Gap of a deformed AKLT model on a decorated cubic lattice

Put a spin 3 on each vertex of degree 6 of the cubic lattice (the hubs), and 5 spins 1 along each edge. Ω is the valence-bond state with one spin-½ singlet on each bond, and with its amplitudes multiplied by √2 for each spin 1 in the state Sᶻ = 0. H sums, over neighbouring pairs, the projector on their states that never occur in Ω, which is its unique ground state. Bound the gap Δ on all large tori.

All bounds and ranges are rounded outwards (lower limits down, upper ones up). The percentage width comes from the printed bounds.

A star is a hub with ℓ sites on each leg. Its zero-energy states are labelled by a free spin ½ at the end of each leg. Their Gram matrix is the hub's symmetrizer, with each site multiplying its leg's σᶻ by 0 and σˣ, σʸ by −1/2. Normalized to mean 1, it has the eigenvalues
ℓ = 1: 83/140 (×5), 7/10 (×18), 113/140 (×9), 11/6 (×2), 38/15 (×2), 393/140 (×1), and others in between
ℓ = 2: 1579/1792 (×5), 147/160 (×18), 8569/8960 (×9), 29/24 (×2), 323/240 (×2), 1.394 (×1), and others in between

Neighbouring stars share 2ℓ − 5 sites. Let δ be the cosine of the least nonzero angle between their zero-energy spaces, which such Gram matrices determine. The projectors P on the stars' excited states obey {P,P′} ≥ −δ(P + P′), and other pairs commute. So ΣP has a gap of at least 1 − 6δ:
ℓ | shared sites b | (1/2)ᵇ, for comparison | δ ≤ | 1 − 6δ ≥ | seconds, including any work on the star's gap below
3 | 1 | 0.500 | 0.502 | −2.012 | 17
4 | 3 | 0.125 | 0.126 | 0.244 | 23
5 | 5 | 0.0313 | 0.0313 | 0.812 | 21

The star with ℓ = 1 can be diagonalized. Its lowest sectors:
Sᶻ | states | zero modes | next level ≥
0 | 673 | 20 | 0.0161
1 | 644 | 15 | 0.0189
2 | 560 | 6 | 0.0313
3 | 435 | 1 | 0.08
4 | 294 | 0 | 0.2394
5 | 168 | 0 | 0.7708
Longer legs are glued on one at a time, each sharing one site with the star. Parts with gaps e and e′, whose zero-energy spaces meet at cosine d, have a joint gap of at least [e + e′ − √((e − e′)² + 4ee′d²)]/2. A star's terms add up to at least eP, and no bond lies in more than two stars, so H ≥ (e/2)ΣP.
For ℓ = 4, a leg has e′ ≥ 0.3582. The steps have d ≤ 0.551, 0.544, 0.535, 0.522, 0.508, 0.503 and leave e ≥ 0.011, 0.00767, 0.00544, 0.00394, 0.00291, 0.00216. So Δ ≥ 0.00216 × 0.244/2 ≥ 0.000263.
For ℓ = 5, a leg has e′ ≥ 0.2979. The steps have d ≤ 0.541, 0.534, 0.527, 0.516, 0.501, 0.501 and leave e ≥ 0.0112, 0.00791, 0.00567, 0.00413, 0.00308, 0.0023. So Δ ≥ 0.0023 × 0.812/2 ≥ 0.000933.

Upper bound. Act on Ω with Σ(−1)ⁱuᵢOᵢ over the spins 1 of one edge, which by symmetry gives a state orthogonal to it. On that edge and its two hubs, Ω is an unknown mixture within 36 zero-energy states, so the trial energy lies between the extreme eigenvalues of a problem of that size:
O | u | trial energy
Sᶻ | 1, 1, 1, 1, 1 | 0.734 to 0.851
Sᶻ | 1, −1, 1, −1, 1 | 0.213 to 0.8
S⁺ | 1, 1, 1, 1, 1 | 0.247 to 0.341
S⁺ | 4, 4, 5, 4, 4 | 0.249 to 0.335

So the model is gapped, with 0.000933 ≤ Δ ≤ 0.335, a width of 99.7% of the upper bound.